Pairing of 10 active electrons in shells of a circular disc: quasi-spin bounds

Above seven frozen levels, the model keeps six levels at ε = 0, 0.4, 0.6, 2.4, 2.8, 3.2 (in model units), with room for Ω = 2, 1, 2, 2, 2, 2 time-reversed pairs. All 10 electrons are paired (seniority 0). With p_j pairs in level j, and S₊ = Σ S_j₊ creating a pair in any state,
H = 0.8 p₂ + 1.2 p₃ + 4.8 p₄ + 5.6 p₅ + 6.4 p₆ − G S₊S₋, G = 0.3.
Bound the lowest energy E in this sector.

Bounds are rounded outwards (lower ones down, upper ones up), and the terms that go into them to the safe side. Gaps come from the printed numbers, unless stated otherwise.

The levels are quasi-spins 1, 1/2, 1, 1, 1, 1, with S_j₊S_j₋ = p_j(Ω_j − p_j + 1). The Fermi sea p = (2, 1, 2, 0, 0, 0) gives E ≤ 3.2 − 0.3·(2·1 + 1·1 + 2·1) = 1.7. The total quasi-spin is ≤ 11/2, so its Casimir gives S₊S₋ ≤ 5·7 = 35 and E ≥ 3.2 − 0.3·35 = −7.3. The state φ that attains 35 fills each level to 5/11, and has energy (5/11)·36.8 − 10.5 ≤ 6.228.

Schur complement. The state φ draws 5 of 11 places without replacement, so its energy variance is (5·6/10)·[194.24/11 − (36.8/11)²] ≤ 19.3984. Orthogonal to φ the quasi-spin is ≤ 9/2, so S₊S₋ ≤ 4·6 and H ≥ 3.2 − 0.3·24 = −4. With φ's energy rounded down, the lower root of (6.2272 − E)(−4 − E) = 19.3984 gives E ≥ −5.636.

Pair vibrations (RPA). Close the lowest three levels, with five pairs and energy 3.2. Let b = S_j₋/√Ω_j above and S_j₊/√Ω_j below. Then b†b is at most the number of excitations and [b, b†] ≤ 1, so Bogoliubov's sum of squares for true bosons, if stable, still bounds H from below. Give the bosons the coupling 0.21, and bound the other 0.09 of G by the Casimir. The modes solve
2/z + 1/(z − 0.8) + 2/(z − 1.2) + 2/(4.8 − z) + 2/(5.6 − z) + 2/(6.4 − z) = 1/0.21.
At z = 2.7377 the left side is at most 0.730541 + 0.516076 + 1.300644 + 0.969792 + 0.698739 + 0.546105 < 1/0.21, so this chemical potential is stable, and the roots below that are ≤ 0.2627, 0.9191 and 2.7377. Their shifts from the closed levels give the zero-point energy, so E ≥ 3.2 − (0.2627 − 0) − (0.9191 − 0.8) − (2.7377 − 1.2) − 0.09·35 ≥ −1.870.

Barta. No off-diagonal element of H is positive, so E is at least the least local energy Hψ/ψ of any ψ > 0. With the amplitude Π x_j^p_j on each placement of the 5 pairs, Hψ/ψ = Σ 2ε_j p_j − G[5 + (Σ p_j/x_j)(Σ (Ω_j − p_j) x_j)]. For x = 1, 1, 1, 0.33, 0.29, 0.26, the five lowest of the 96 fillings p and the highest are
(2, 1, 2, 0, 0, 0): 3.2 − 0.3·(5 + 5·1.76) ≥ −0.940
(0, 0, 0, 1, 2, 2): 28.8 − 0.3·(5 + 17.6192·5.33) ≥ −0.874
(0, 0, 0, 2, 2, 1): 27.2 − 0.3·(5 + 16.8034·5.26) ≥ −0.816
(0, 0, 0, 2, 1, 2): 28 − 0.3·(5 + 17.2012·5.29) ≥ −0.799
(2, 1, 1, 1, 0, 0): 6.8 − 0.3·(5 + 7.0304·2.43) ≥ 0.174
(0, 1, 2, 0, 0, 2): 16 − 0.3·(5 + 10.69231·3.24) ≥ 4.107
So E ≥ −0.940.

Two-level pieces. Write H as a sum of five pieces, each with one step of the spectrum and a share of G, so that E is at least the sum of their minima. With q pairs above level k, a piece is tridiagonal in q, for two quasi-spins that Perron–Frobenius makes maximal.
k | piece | quasi-spins | q | lowest ≥
1 | 0.8 q − 0.003 S₊S₋ | 1, 9/2 | 3 to 5 | 2.3304
2 | 0.4 q − 0.012 S₊S₋ | 3/2, 4 | 2 to 5 | 0.5735
3 | 3.6 q − 0.252 S₊S₋ | 5/2, 3 | 0 to 5 | −2.5903
4 | 0.8 q − 0.03 S₊S₋ | 7/2, 2 | 0 to 4 | −0.5305
5 | 0.8 q − 0.003 S₊S₋ | 9/2, 1 | 0 to 2 | −0.0756
Piece 1 has diagonal (2.331, 3.122, 3.925) and off-diagonal −0.003·(√48, √50). Shifted by −2.3304, its pivots are 0.000600, 0.0716, 1.6 > 0.
Piece 2 has diagonal (0.596, 0.936, 1.324, 1.76) and off-diagonal −0.012·(√54, √80, √60). Shifted by −0.5735, its pivots are 0.0225, 0.0169, 0.0688, 1.1 > 0.
Piece 5 has diagonal (−0.075, 0.722, 1.531) and off-diagonal −0.003·(√50, √48). Shifted by 0.0756, its pivots are 0.000600, 0.0476, 1.6 > 0.
Summing all five, E ≥ −0.293.

The projected BCS state (S₁₊ + 0.83 S₂₊ + 0.75 S₃₊ + 0.16 S₄₊ + 0.13 S₅₊ + 0.11 S₆₊)⁵|0⟩/5! has a squared norm of about 0.406, the t⁵ coefficient of (1 + t)² (1 + 0.6889 t) (1 + 0.5625 t)² (1 + 0.0256 t)² (1 + 0.0169 t)² (1 + 0.0121 t)². It has ⟨p⟩ ≈ 1.85, 0.893, 1.74, 0.239, 0.161, 0.117 and, from unrounded values, Σ 2ε_j⟨p_j⟩ ≤ 5.59998 and ⟨S₊S₋⟩ ≥ 17.08125, so E ≤ 5.59998 − 0.3·17.08125 ≤ 0.4757. Barta's least and greatest local energies Hψ/ψ for a converged ψ > 0 (96 components, 20 ms) give 0.4314 ≤ E ≤ 0.4315, with ⟨p⟩ ≈ 1.85, 0.892, 1.74, 0.236, 0.164, 0.120. That upper bound is a gain of 1.2685 on the sea, of which this projected state misses 3.5%.

The column G = 0.3 gives the gap from each lower bound above to 0.4315, as a share of that gain. The other two use their own gains, and retuned, unrounded bounds.
method | G = 0.075 | G = 0.3 | G = 1.2 | time
Casimir | 5389% | 609% | 50% | <1 ms
Schur | 6737% | 478% | 13% | <1 ms
bosons | 4.8% | 181% | 28% | 0.2 s
Barta | 324% | 108% | 3.6% | 20 ms
two-level pieces | 42% | 57% | 2.2% | 0.1 s